The best order of 7 unequal ions in a linear harmonic trap

7 classical particles move on the x axis: 3 of kind A (charge q = 1, trap energy 0.5x²), 1 of kind B (charge q = 1, trap energy 1.5x²) and 3 of kind C (charge q = 1, trap energy 2x²). A pair at distance r adds qq′/r. Find the order in the ground state, and enclose its energy E₀.

Bounds, including the cost of other orders, are rounded outwards (lower ones down, upper ones up), and the closest rival's energy down and its slack up. Percentages come from the printed bounds.

Clusters first. Write each trap energy as kx²/2. The k total 18, so Lagrange's identity bounds the trap energy below by Σ_pairs kk′r²/36, and each pair can be minimized alone.
pair | number | energy | best r | minimum
AA | 3 | (1/36)r² + 1/r | 2.621 | 0.5724
AB | 3 | (1/12)r² + 1/r | 1.817 | 0.8255
AC | 9 | (1/9)r² + 1/r | 1.651 | 0.9086
BC | 3 | (1/3)r² + 1/r | 1.145 | 1.3104
CC | 3 | (4/9)r² + 1/r | 1.04 | 1.4422
So E₀ ≥ 20.62. The sum of a triple's three such pair energies has the minimum (certified as below) AAA 1.916 (×1), ABA 2.271 (×3), ACA 2.414 (×9), ACB 3.159 (×9), ACC 3.417 (×9), BCC 4.464 (×3), CCC 4.827 (×1). Each pair lies in 5 triples, and dividing the total by 5 gives E₀ ≥ 21.57. The 35 clusters of 4, divided by 10, give 22.56. The 21 clusters of 5, divided by 10, give 23.50.

In a fixed order each pair energy is convex in x′ − x, so it lies above its tangent at trial positions, a constant force qq′/r². The particles then decouple. With G the net force on one from the others, minimizing kx²/2 − Gx gives E ≥ E_trial − Σ (kx − G)²/(2k) for that whole order. Take AACCCBA at −2.27, −1.42, −0.66, −0.11, 0.42, 1.02, 1.99. For each later particle, a row gives the distance, the pair energy and the force on that particle.
A₁ | 0.85, 1.176471, 1.3841 | 1.61, 0.621118, 0.3858 | 2.16, 0.462963, 0.2143 | 2.69, 0.371747, 0.1382 | 3.29, 0.303951, 0.0924 | 4.26, 0.234742, 0.0551
A₂ | 0.76, 1.315789, 1.7313 | 1.31, 0.763359, 0.5827 | 1.84, 0.543478, 0.2954 | 2.44, 0.409836, 0.168 | 3.41, 0.293255, 0.086
C₃ | 0.55, 1.818182, 3.3058 | 1.08, 0.925926, 0.8573 | 1.68, 0.595238, 0.3543 | 2.65, 0.377358, 0.1424
C₄ | 0.53, 1.886792, 3.56 | 1.13, 0.884956, 0.7831 | 2.1, 0.47619, 0.2268
C₅ | 0.6, 1.666667, 2.7778 | 1.57, 0.636943, 0.4057
B₆ | 0.97, 1.030928, 1.0628
particle | G | kx | slack
A₁ | −2.2699 | −2.27 | 5.00×10⁻⁹
A₂ | −1.4793 | −1.42 | 0.00176
C₃ | −2.5427 | −2.64 | 0.00118
C₄ | −0.4671 | −0.44 | 9.18×10⁻⁵
C₅ | 1.6674 | 1.68 | 1.98×10⁻⁵
B₆ | 3.1128 | 3.06 | 0.000465
A₇ | 1.9788 | 1.99 | 6.27×10⁻⁵
The rows' pair energies sum to 3.170992 + 3.325717 + 3.716704 + 3.247938 + 2.30361 + 1.030928, and the trap adds 8.373500. The minimum for AACCCBA is therefore in [25.1658, 25.1694].

trial for AACCCBA | lower | upper | gap/E₀
equal spacing 0.7 from −2.2, matched to the equilibrium | 21.9 | 26.1 | 17%
equilibrium rounded to 0.1 | 24.68 | 25.22 | 2.1%
equilibrium rounded to 0.01 | 25.1658 | 25.1694 | 0.014%
equilibrium rounded to 0.001 | 25.168896 | 25.168971 | 0.00030%
Measured from the final upper bound, the cluster bounds leave 18%, 14%, 10% and 6.6%.

The closest rival, AABCCCA, taken at −2.34, −1.5, −0.76, −0.19, 0.34, 0.9, 1.91, has the unbalanced forces 0.016, −0.047, 0.099, 0.008, −0.133, 0.082, −0.016, so it can't go below its energy less its slack, 25.383 − 0.007 = 25.376. Certifying all 70 orders (up to reflection) at their equilibria, in interval arithmetic, took 0.07 s. The table has the lowest 14 and the highest two.
rank | order | spacings | E, at least
1 | AACCCBA | 0.85, 0.77, 0.55, 0.53, 0.60, 0.97 | 25.168963
2 | AABCCCA | 0.84, 0.75, 0.57, 0.53, 0.57, 1.00 | 25.383
3 | AACCBCA | 0.85, 0.77, 0.54, 0.53, 0.55, 1.00 | 25.570
4 | AACBCCA | 0.84, 0.76, 0.54, 0.52, 0.56, 1.00 | 25.631
5 | ABACCCA | 0.93, 0.54, 0.56, 0.52, 0.56, 1.00 | 26.69
6 | ABCCACA | 0.96, 0.60, 0.52, 0.54, 0.51, 0.97 | 26.87
7 | AAACCCB | 0.80, 0.68, 0.65, 0.53, 0.53, 0.64 | 26.98
8 | AACCCAB | 0.84, 0.77, 0.54, 0.52, 0.60, 0.56 | 27.10
9 | ABCACCA | 0.95, 0.58, 0.50, 0.50, 0.55, 0.99 | 27.26
10 | ACACBCA | 0.97, 0.51, 0.54, 0.52, 0.54, 0.99 | 27.30
11 | ACABCCA | 0.97, 0.51, 0.53, 0.51, 0.55, 1.00 | 27.39
12 | AAACCBC | 0.80, 0.68, 0.64, 0.53, 0.53, 0.56 | 27.54
13 | AAABCCC | 0.79, 0.67, 0.63, 0.53, 0.52, 0.58 | 27.61
14 | ACBACCA | 0.98, 0.53, 0.50, 0.50, 0.54, 0.99 | 27.72
69 | BCAAACC | 0.59, 0.46, 0.48, 0.48, 0.45, 0.53 | 34.21
70 | CBAAACC | 0.51, 0.46, 0.48, 0.47, 0.45, 0.53 | 34.90
The first equilibrium's energy is at most 25.168964. So 25.168963 ≤ E₀ ≤ 25.168964, and the ground state is AACCCBA. Any inequivalent order costs at least 0.21 more, about 0.83% of E₀.